Is the CCSD density matrix that of any state? Stibine (SbH₃) with Sb–H at 2.9 Å, (8e, 7o)

The model geometry is C3v, with these bond lengths in Å: each Sb–H 1.72. Angle: H1–Sb–H2 91°. From there Sb–H1, Sb–H2 and Sb–H3 are set to 2.9 Å, the pieces moving rigidly. H is the Coulomb Hamiltonian of 8 electrons in the 7 natural orbitals of a ¹A′ CASSCF/def2-SVP (core potential on Sb) solution, with 9 inner orbitals (6 a′, 3 a″) kept full. This finite model is defined by its integrals in double precision, and its lower bounds say nothing about the continuum.

Orbitals (Cs labels; main atomic weights):
1 (a′): Sb 5s
2 (a′): σ(Sb–H); Sb 5p 50%, H 1s 50%
3 (a′): σ(Sb–H1); Sb 5p 48%, H1 1s 34%
4 (a″): σ(Sb–H2, Sb–H3); H2/H3 1s 51%, Sb 5p 48%
5 (a′): σ*(Sb–H1); Sb 5p 52%, H1 1s 32%
6 (a″): σ*(Sb–H2, Sb–H3); Sb 5p 52%, H2/H3 1s 48%
7 (a′): σ*(Sb–H); Sb 5p 50%, H 1s 49%

The determinant Φ with occupations |2222000⟩ lies at −240.5900 hartree. E is H's lowest singlet eigenvalue, in millihartree (mEh) from there, and −E will be called the correlation energy. Which positivity conditions do the CCSD moments break, and does that take the CCSD energy below E?

Energy bounds are rounded outwards (lower ones down, upper ones up), and the Hartree–Fock, MP2, CCSD and CCSD(T) energies towards E. The bounds' gaps, and the percentages that follow, come from the printed numbers.

⟨H⟩ is linear in the one- and two-electron density matrices (the moments), so its minimum under conditions that every state obeys is a lower bound, here certified in interval arithmetic. The minimizing moments are called the optimum. With annihilators a, occupations n = a†a and their total N, ⟨B†B⟩ ≥ 0 for any linear combination B of monomials aa (D), a†a† (Q) or a†a (G). For aaa (T1) or a†aa (T2), the three-electron terms cancel in ⟨B†B + BB†⟩ ≥ 0. The moments are spin-invariant, and obey the sum rules ⟨X(N − 8)⟩ = ⟨XS_z⟩ = 0 for X = 1 or a†a.

Full CI (260 ¹A′ functions) gives a state Ψ with the leading weights |2222000⟩ 0.495, |2112101⟩ 0.076, |2121011⟩ 0.076, |2220020⟩ 0.056, |2202200⟩ 0.056, |2211110⟩ 0.045. Ψ proves E ≤ −219.719 and is numerically exact, so a lower bound's gap to that is its own slack. MP2, CCSD (iterated from the CISD amplitudes) and CCSD(T) are floating-point values for the same H, on the restricted Hartree–Fock solution that Φ relaxes to. Its HOMO–LUMO gap is 0.31 hartree. In mEh from Φ, it lies at −2.420, MP2 at −115.262, CCSD at −231.717 and CCSD(T) at −232.543.

The CCSD moments are symmetrized matrix elements between its left (Λ) and right states. They obey the sum rules and give its energy, but since the two states differ, squares need not be positive. Like the optima, they are uncertified. In this selection, n with no arrow counts both spins, and S is an orbital's spin.
rounded mean of | Ψ | CCSD | DQG+T1+T2 | DQG
n₁ | 1.997 | 1.997 | 1.996 | 1.990
n₂ | 1.595 | 1.384 | 1.594 | 1.591
n₃, n₄ | 1.594 | 1.392 | 1.594 | 1.587
n₅, n₆ | 0.407 | 0.614 | 0.408 | 0.416
n₇ | 0.406 | 0.607 | 0.406 | 0.412
a†₆↑a†₆↓a₄↓a₄↑ | −0.261 | −0.357 | −0.261 | −0.292
a†₇↑a†₇↓a₂↓a₂↑ | −0.225 | −0.373 | −0.225 | −0.260
a†₅↑a†₅↓a₂↓a₂↑ | −0.072 | 0.027 | −0.072 | −0.070
S₅·S₇ | −0.073 | −0.097 | −0.075 | −0.076
S₂·S₃ | −0.073 | −0.099 | −0.075 | −0.072

An eigenvalue is the least value of a condition's mean square over B with coefficients of norm 1. For the CCSD moments:
condition | eigenvalue | its operator B
D | −0.14 | 0.70 a₇↓a₇↑ + 0.44 a₂↓a₂↑ − 0.33 a₅↓a₅↑ − 0.33 a₆↓a₆↑ − 0.22 a₃↓a₃↑ + …
Q | −0.14 | 0.68 a†₂↑a†₂↓ + 0.43 a†₇↑a†₇↓ − 0.36 a†₃↑a†₃↓ − 0.36 a†₄↑a†₄↓ − 0.22 a†₅↑a†₅↓ + …
G | −0.16 | 0.48 a†₂↑a₇↑ + 0.48 a†₂↓a₇↓ + 0.31 a†₇↑a₂↑ + 0.31 a†₇↓a₂↓ − 0.24 a†₃↑a₅↑ + …
T1 | −0.14 | 0.70 a₇↓a₇↑a₁↑ + 0.44 a₂↓a₂↑a₁↑ − 0.33 a₅↓a₅↑a₁↑ − 0.33 a₆↓a₆↑a₁↑ − 0.22 a₃↓a₃↑a₁↑ + …
T2 | −0.30 | 0.35 n₆↓a₄↑ + 0.31 n₆↑a₄↑ − 0.27 a†₄↓a₆↓a₆↑ + 0.27 n₅↑a₄↑ + 0.26 n₇↑a₄↑ + …

CCSD violates D, for example on orbitals 2 [σ(Sb–H)] and 7 [σ*(Sb–H)]. Take B₁ = a₂↓a₂↑ and B₂ = a₇↓a₇↑.
rounded mean of | Ψ | CCSD
B₁†B₁ = n₂↑n₂↓ | 0.693 | 0.512
B₂†B₂ = n₇↑n₇↓ | 0.099 | 0.126
B₁†B₂ = a†₂↑a†₂↓a₇↓a₇↑ | −0.225 | −0.373
In the last column the cross term's size exceeds the Cauchy–Schwarz limit √(0.512×0.126) = 0.254. For B = B₁ + 2B₂, ⟨B†B⟩ = 0.512 + 4×0.126 − 4×0.373 = −0.476, against 0.189 in Ψ.

CCSD violates Q, for example on orbitals 2 [σ(Sb–H)] and 7 [σ*(Sb–H)]. Take B₁ = a†₇↑a†₇↓ and B₂ = a†₂↑a†₂↓.
rounded mean of | Ψ | CCSD
B₁†B₁ = (1−n₇↑)(1−n₇↓) = 1 − n₇↑ − n₇↓ + n₇↑n₇↓ | 0.693 | 0.519
B₂†B₂ = (1−n₂↑)(1−n₂↓) = 1 − n₂↑ − n₂↓ + n₂↑n₂↓ | 0.098 | 0.129
B₁†B₂ = a₇↓a₇↑a†₂↑a†₂↓ = a†₂↑a†₂↓a₇↓a₇↑ | −0.225 | −0.373
In the last column the cross term's size exceeds the Cauchy–Schwarz limit √(0.519×0.129) = 0.259. For B = B₁ + 2B₂, ⟨B†B⟩ = 0.519 + 4×0.129 − 4×0.373 = −0.457, against 0.185 in Ψ.

CCSD violates G, for example on orbitals 3 [σ(Sb–H1)], 4 [σ(Sb–H2, Sb–H3)], 5 [σ*(Sb–H1)] and 6 [σ*(Sb–H2, Sb–H3)]. Take B₁ = a†₆↓a₃↓ and B₂ = a†₄↑a₅↑.
rounded mean of | Ψ | CCSD
B₁†B₁ = n₃↓(1−n₆↓) = n₃↓ − n₃↓n₆↓ | 0.657 | 0.453
B₂†B₂ = (1−n₄↑)n₅↑ = n₅↑ − n₄↑n₅↑ | 0.063 | 0.064
B₁†B₂ = a†₃↓a₆↓a†₄↑a₅↑ = −a†₃↓a†₄↑a₆↓a₅↑ | 0.134 | 0.259
In the last column the cross term's size exceeds the Cauchy–Schwarz limit √(0.453×0.064) = 0.170. For B = B₁ − 2B₂, ⟨B†B⟩ = 0.453 + 4×0.064 − 4×0.259 = −0.327, against 0.373 in Ψ.

CCSD violates T1, for example on orbitals 1 [Sb 5s], 2 [σ(Sb–H)] and 7 [σ*(Sb–H)]. Take B₁ = a₂↓a₂↑a₁↑ and B₂ = a₇↓a₇↑a₁↑ (braces are anticommutators).
rounded mean of | Ψ | CCSD
{B₁†, B₁} = n₁↑n₂↑n₂↓ + (1−n₁↑)(1−n₂↑)(1−n₂↓) = 1 − n₁↑ − n₂↑ − n₂↓ + n₁↑n₂↑ + n₁↑n₂↓ + n₂↑n₂↓ | 0.692 | 0.511
{B₂†, B₂} = n₁↑n₇↑n₇↓ + (1−n₁↑)(1−n₇↑)(1−n₇↓) | 0.099 | 0.126
{B₁†, B₂} = [n₁↑ + (1−n₁↑)]a†₂↑a†₂↓a₇↓a₇↑ = a†₂↑a†₂↓a₇↓a₇↑ | −0.225 | −0.373
In the last column the cross term's size exceeds the Cauchy–Schwarz limit √(0.511×0.126) = 0.254. For B = B₁ + 2B₂, ⟨B†B + BB†⟩ = 0.511 + 4×0.126 − 4×0.373 = −0.477, against 0.188 in Ψ.

CCSD violates T2, for example on orbitals 1 [Sb 5s], 2 [σ(Sb–H)] and 7 [σ*(Sb–H)]. Take B₁ = a†₁↓a₇↓a₇↑ and B₂ = a†₁↓a₂↓a₂↑.
rounded mean of | Ψ | CCSD
{B₁†, B₁} = (1−n₁↓)n₇↑n₇↓ + n₁↓(1−n₇↑)(1−n₇↓) = n₁↓ − n₁↓n₇↑ − n₁↓n₇↓ + n₇↑n₇↓ | 0.693 | 0.519
{B₂†, B₂} = (1−n₁↓)n₂↑n₂↓ + n₁↓(1−n₂↑)(1−n₂↓) | 0.099 | 0.130
{B₁†, B₂} = [(1−n₁↓) + n₁↓]a†₇↑a†₇↓a₂↓a₂↑ = a†₇↑a†₇↓a₂↓a₂↑ | −0.225 | −0.373
In the last column the cross term's size exceeds the Cauchy–Schwarz limit √(0.519×0.130) = 0.260. For B = B₁ + 2B₂, ⟨B†B + BB†⟩ = 0.519 + 4×0.130 − 4×0.373 = −0.453, against 0.189 in Ψ.

The lower bounds L are:
conditions | L | gap over −E | seconds
DQ | −486.108 | 121% | 0.1
DQG | −229.833 | 4.6% | 0.2
DQG+T1 | −223.395 | 1.7% | 0.4
DQG+T1+T2 | −220.137 | 0.19% | 2.3
Each comes with an identity ⟨H⟩ − L = a sum of squares, which holds for any moments that obey the sum rules. Split by condition, the certificates found give, in mEh:
certificate | moments | D | Q | G | T1 | T2 | rounding | ⟨H⟩ − L
DQ | Ψ | 60.981 | 205.407 | – | – | – | 0.001 | 266.389
DQ | CCSD | 47.984 | 206.405 | – | – | – | 0.002 | 254.391
DQG | Ψ | 1.019 | 2.083 | 7.011 | – | – | 0.001 | 10.114
DQG | CCSD | −3.166 | −6.708 | 7.989 | – | – | 0.001 | −1.884
DQG+T1 | Ψ | 0.000 | 0.641 | 1.286 | 1.747 | – | 0.002 | 3.676
DQG+T1 | CCSD | 0.000 | −4.803 | −6.803 | 3.282 | – | 0.002 | −8.322
DQG+T1+T2 | Ψ | 0.019 | 0.014 | 0.041 | 0.033 | 0.311 | 0.000 | 0.418
DQG+T1+T2 | CCSD | −0.466 | −10.156 | −0.960 | −0.334 | 0.334 | 0.002 | −11.580

DQG already shows that CCSD is below E, and DQG+T1+T2 puts it at least 11.580 mEh below (about 5.3% of −E). The most negative term of the DQG certificate is from Q. DQG already shows that CCSD(T) is below E, and DQG+T1+T2 puts it at least 12.406 mEh below (about 5.6% of −E). MP2 is at least 104.457 mEh above E (about 48% of −E).